Infinite repulsion and resonating singlets on a graph of seven sites and 13 bonds

N electrons, at most one to a site, have the one-particle Hamiltonian T for each spin. Enclose the lowest eigenvalue E₀ for
  (a) T = (−c₁†c₂ − 2c₁†c₃ − c₁†c₄ − c₁†c₅ − c₂†c₃ − c₃†c₄ − c₃†c₅ − 2c₄†c₅ − c₄†c₆ − c₄†c₇ − c₅†c₆ − c₅†c₇ − c₆†c₇ + h.c.) − 2c₁†c₁ + c₂†c₂ − 2c₃†c₃ − c₄†c₄ − 2c₅†c₅; N = 6
  (b) T = (−2c₁†c₂ − 3c₁†c₃ − c₁†c₄ + c₁†c₅ − 2c₂†c₃ − 2c₃†c₄ + 2c₃†c₅ − 3c₄†c₅ − 2c₄†c₆ − 4c₄†c₇ − 2c₅†c₆ − 4c₅†c₇ − 2c₆†c₇ + h.c.) − c₁†c₁ − 5c₂†c₂ − 8c₃†c₃ − 8c₄†c₄ − 8c₅†c₅ − 6c₇†c₇; N = 6
  (c) T = (−c₁†c₂ − 2c₁†c₃ − c₁†c₄ − c₁†c₅ − c₂†c₃ − c₃†c₄ − c₃†c₅ − 2c₄†c₅ − c₄†c₆ − c₄†c₇ − c₅†c₆ − c₅†c₇ − c₆†c₇ + h.c.) − 2c₁†c₁ − 2c₃†c₃ − 2c₄†c₄ − 2c₅†c₅; N = 6

Bounds are rounded outwards (lower ones down, upper ones up). Percentages come from the rounded numbers as printed.

(a) Let P remove double occupancy, so that the Hamiltonian is H = PTP, summed over spins. For b = Σ vᵢcᵢ, the positive operator bPb†, summed over spins, acts as 2Σ vᵢ²(1 − nᵢ) minus the cross terms of b†b (Brandt and Giesekus). With b = c₁ + c₂ + c₃, c₁ + c₃ + c₄ + c₅, c₄ + c₅ + c₆ + c₇, the vᵢ² add to (2, 1, 2, 2, 2, 1, 1), and
  H = Σ bPb† − 22 + 2n₁ + 3n₂ + 2n₃ + 3n₄ + 2n₅ + 2n₆ + 2n₇.
Filling the six sites with the smallest coefficients gives E₀ ≥ −22 + 13 = −9.

Apply every b† of both spins to the vacuum, and then P. Each Pb† annihilates the result, since Pb†P = Pb† and b†² = 0. Up to a common factor, each b†↑b†↓ places one singlet (i,j) = (c†ᵢ↑c†ⱼ↓ + c†ⱼ↑c†ᵢ↓)/√2 with amplitude vᵢvⱼ. Two coverings of the same sites form loops together, and overlap by (−½)^(N/2 − loops). Each row collects the coverings with the same empty sites:
empty sites | state | squared norm
1 | (2,3)(4,5)(6,7) | 1
2 | (1,3)(4,5)(6,7) | 1
3 | (1,2)(4,5)(6,7) | 1
4 | (1,2)(3,5)(6,7) + (1,5)(2,3)(6,7) | 1 + 1 − 1 = 1
5 | (1,2)(3,4)(6,7) + (1,4)(2,3)(6,7) | 1 + 1 − 1 = 1
6 | (1,2)(3,4)(5,7) + (1,2)(3,5)(4,7) + (1,4)(2,3)(5,7) + (1,5)(2,3)(4,7) | 1 + 1 + 1 + 1 − 1 − 1 + 1/2 + 1/2 − 1 − 1 = 1
7 | (1,2)(3,4)(5,6) + (1,2)(3,5)(4,6) + (1,4)(2,3)(5,6) + (1,5)(2,3)(4,6) | 1 + 1 + 1 + 1 − 1 − 1 + 1/2 + 1/2 − 1 − 1 = 1
The squares vanish on this state. Its energy is the rest of H with every nᵢ = 1, less the empty sites' coefficients averaged by these norms: ⟨H⟩ = −6 − (5·2 + 2·3)/7 = −58/7 ≤ −8.2857.

Hence −9 ≤ E₀ ≤ −8.2857, a gap of 56% of the trial energy's depth below the best single configuration (at −7). Numerically (uncertified) E₀ ≈ −8.3853, so the lower bound has 86% of the slack.

(b) With b = c₁ + 2c₂ + c₃, c₁ + 2c₃ + c₄ − c₅, 2c₄ + 2c₅ + c₆ + 2c₇, the vᵢ² add to (2, 4, 5, 5, 5, 1, 4), and
  H = Σ bPb† − 52 + 3n₁ + 3n₂ + 2n₃ + 2n₄ + 2n₅ + 2n₆ + 2n₇.
Filling the six sites with the smallest coefficients gives E₀ ≥ −52 + 13 = −39.

The projected product has the parts
empty sites | state | squared norm
1 | −4(2,3)(4,5)(6,7) | 16
2 | −2(1,3)(4,5)(6,7) | 4
3 | −4(1,2)(4,5)(6,7) | 16
4 | −8(1,2)(3,5)(6,7) − 4(1,5)(2,3)(6,7) | 64 + 16 − 32 = 48
5 | 8(1,2)(3,4)(6,7) + 4(1,4)(2,3)(6,7) | 64 + 16 − 32 = 48
6 | 16(1,2)(3,4)(5,7) − 16(1,2)(3,5)(4,7) + 8(1,4)(2,3)(5,7) − 8(1,5)(2,3)(4,7) | 256 + 256 + 64 + 64 + 256 − 128 − 64 − 64 − 128 + 64 = 576
7 | 8(1,2)(3,4)(5,6) − 8(1,2)(3,5)(4,6) + 4(1,4)(2,3)(5,6) − 4(1,5)(2,3)(4,6) | 64 + 64 + 16 + 16 + 64 − 32 − 16 − 16 − 32 + 16 = 144
So ⟨H⟩ = −36 − (20·3 + 832·2)/852 = −8099/213 ≤ −38.0234.

Hence −39 ≤ E₀ ≤ −38.0234, a gap of 48% of the trial energy's depth below the best single configuration (at −36). Numerically E₀ ≈ −38.0793, so the lower bound has 94% of the slack.

(c) With b = c₁ + c₂ + c₃, c₁ + c₃ + c₄ + c₅, c₄ + c₅ + c₆ + c₇, the vᵢ² add to (2, 1, 2, 2, 2, 1, 1), and
  H = Σ bPb† − 22 + 2n₁ + 2n₂ + 2n₃ + 2n₄ + 2n₅ + 2n₆ + 2n₇.
Filling the six sites with the smallest coefficients gives E₀ ≥ −22 + 12 = −10.

The projected product has the parts
empty sites | state | squared norm
1 | (2,3)(4,5)(6,7) | 1
2 | (1,3)(4,5)(6,7) | 1
3 | (1,2)(4,5)(6,7) | 1
4 | (1,2)(3,5)(6,7) + (1,5)(2,3)(6,7) | 1 + 1 − 1 = 1
5 | (1,2)(3,4)(6,7) + (1,4)(2,3)(6,7) | 1 + 1 − 1 = 1
6 | (1,2)(3,4)(5,7) + (1,2)(3,5)(4,7) + (1,4)(2,3)(5,7) + (1,5)(2,3)(4,7) | 1 + 1 + 1 + 1 − 1 − 1 + 1/2 + 1/2 − 1 − 1 = 1
7 | (1,2)(3,4)(5,6) + (1,2)(3,5)(4,6) + (1,4)(2,3)(5,6) + (1,5)(2,3)(4,6) | 1 + 1 + 1 + 1 − 1 − 1 + 1/2 + 1/2 − 1 − 1 = 1
This state is not zero, the squares vanish on it, and it leaves only the costliest sites empty. The bounds meet, so E₀ = −10.